Free energy of the spin-½ XY antiferromagnet in a field on the kagome lattice with two types of bond at T = 3

The infinite kagome lattice has sites A, B and C in each cell (x,y). With a bare letter meaning cell 0, the bonds of type 1 are the translates of A–B, A–B(−1,0), A–C, A–C(0,−1) and B–C; those of type 2 are the translates of B–C(1,−1). Each site has Pauli matrices X, Y, Z, and H is the sum of XᵢXⱼ + YᵢYⱼ over bonds of type 1, (1/2) XᵢXⱼ + (1/2) YᵢYⱼ over bonds of type 2 and −3 Zᵢ over sites. Bound f = −T ln tr e^(−H/T) per site.

Bounds are rounded outwards (lower ones down, upper ones up). Gaps and their scale Δ come from the printed numbers, and Δ is rounded up.

Cover the lattice with copies of a tile of N sites. The product of their Gibbs states gives Nf ≤ −T ln tr e^(−H_tile/T) + ⟨cut bonds⟩ (Gibbs–Bogoliubov). For a lower bound, put bonds related by H's symmetries in one class, and divide each coupling in the tile by the share of its class that the tiles keep. H is then the mean of that tiling's symmetric images, and as f is concave in H, Nf is at least the scaled tile's free energy.

The tile 1 = A, 2 = B, 3 = C has these levels, with Sᶻ = ΣZᵢ/2.
Sᶻ = ±1/2: on ↑↑↓, ↑↓↑, ↓↑↑, [0, 2, 2; 2, 0, 2; 2, 2, 0] gives −2 (×2), 4
Sᶻ = ±3/2: 0
These are without the field, which adds −6 Sᶻ.
The trace is e^(3) + 2e^(5/3) + 3e^(−1/3) + e^(−7/3) + e^(−3) ≈ 32.971, and the cut bonds average zero, so f ≤ −3.4956. It lacks a class of bond, and so gives no lower bound.

These are the bounds from the tiles found to keep the most squared coupling, with times that leave out that search.
N | bonds kept | f ≥ | f ≤ | time
3 | 3 of 6 | – | −3.4956 | <0.01 s
6 | 7 of 12 | – | −3.5212 | 0.01 s
9 | 12 of 18 | −3.6991 | −3.5390 | 0.05 s
12 | 17 of 24 | −3.7066 | −3.5463 | 2 s

Now order the sites by y, then x, then letter. Give each a shield, a few earlier sites, and let h be its bonds to earlier sites plus its field. By strong subadditivity, f is at least the mean over sites of ⟨h⟩ − T[S(site and shield) − S(shield)]. Each term alone is at least −T ln λmax(R), where R is e^(−h/T) traced over the site.
A has the earlier neighbours B(−1,0), C(0,−1), and R has eigenvalues 3.086, 3.475, 3.817, 4.206. Its shield then grows by C(1,−1), C(−1,0), C(2,−1).
B has the earlier neighbours A, C(1,−1), and R has eigenvalues 3.147, 3.322, 3.532, 3.707. Its shield then grows by C(2,−1), C(−1,0), C(3,−1).
C has the earlier neighbours B, A, and R has eigenvalues 3.086, 3.475, 3.817, 4.206. Its shield then grows by C(−1,0), C(−2,0), C(1,−1).
So −ln(4.206 × 3.707 × 4.206) gives f ≥ −4.19. The Markov entropy decomposition instead minimizes that mean over density matrices that agree wherever their images under H's symmetries overlap, with shields grown to k sites. Its gap to the best tiling's f ≤ −3.5463 is given relative to Δ = 1.53, the most that the best lower bound lets f lie below −T ln 2.
k | unknown averages | f ≥ | gap/Δ | time
2 | 22 | −3.6086 | 4.1% | 0.1 s
3 | 97 | −3.6048 | 3.8% | 0.2 s
4 | 398 | −3.6044 | 3.8% | 0.5 s
5 | 1518 | −3.6039 | 3.8% | 7 s

These are some uncertified averages in the density matrices that attain those bounds, with a dash where none of them holds the sites.
average | k = 2 | k = 3 | k = 5
⟨XX⟩ on A, B | −0.121 | −0.120 | −0.121
⟨XX⟩ on A, B(−1,0) | −0.131 | −0.145 | −0.145
⟨XX⟩ on B, C | −0.115 | −0.115 | −0.111
⟨XX⟩ on B, C(1,−1) | −0.083 | −0.033 | −0.032
⟨Z⟩ on A | 0.646 | 0.644 | 0.644
⟨Z⟩ on B | 0.667 | 0.670 | 0.671
⟨XX⟩ on A, C(1,−1) | 0.260 | 0.009 | 0.008
⟨XX⟩ on B(−1,0), C(1,−1) | – | −0.006 | −0.001
⟨XX⟩ on C(0,−1), C(1,−1) | – | −0.005 | −0.009

For comparison, the high-temperature series −T ln 2 − (25/4)T⁻¹ + T⁻² + (777/32)T⁻³ is no bound. It is set beside the bounds on f here.
T | k = 3 ≥ | tiles ≤ | series
12 | −8.820 | −8.789 | −8.818
6 | −5.089 | −5.040 | −5.060
3 | −3.605 | −3.546 | −3.152
3/2 | −3.139 | −3.098 | 2.433
3/4 | −3.021 | −3.008 | 50.480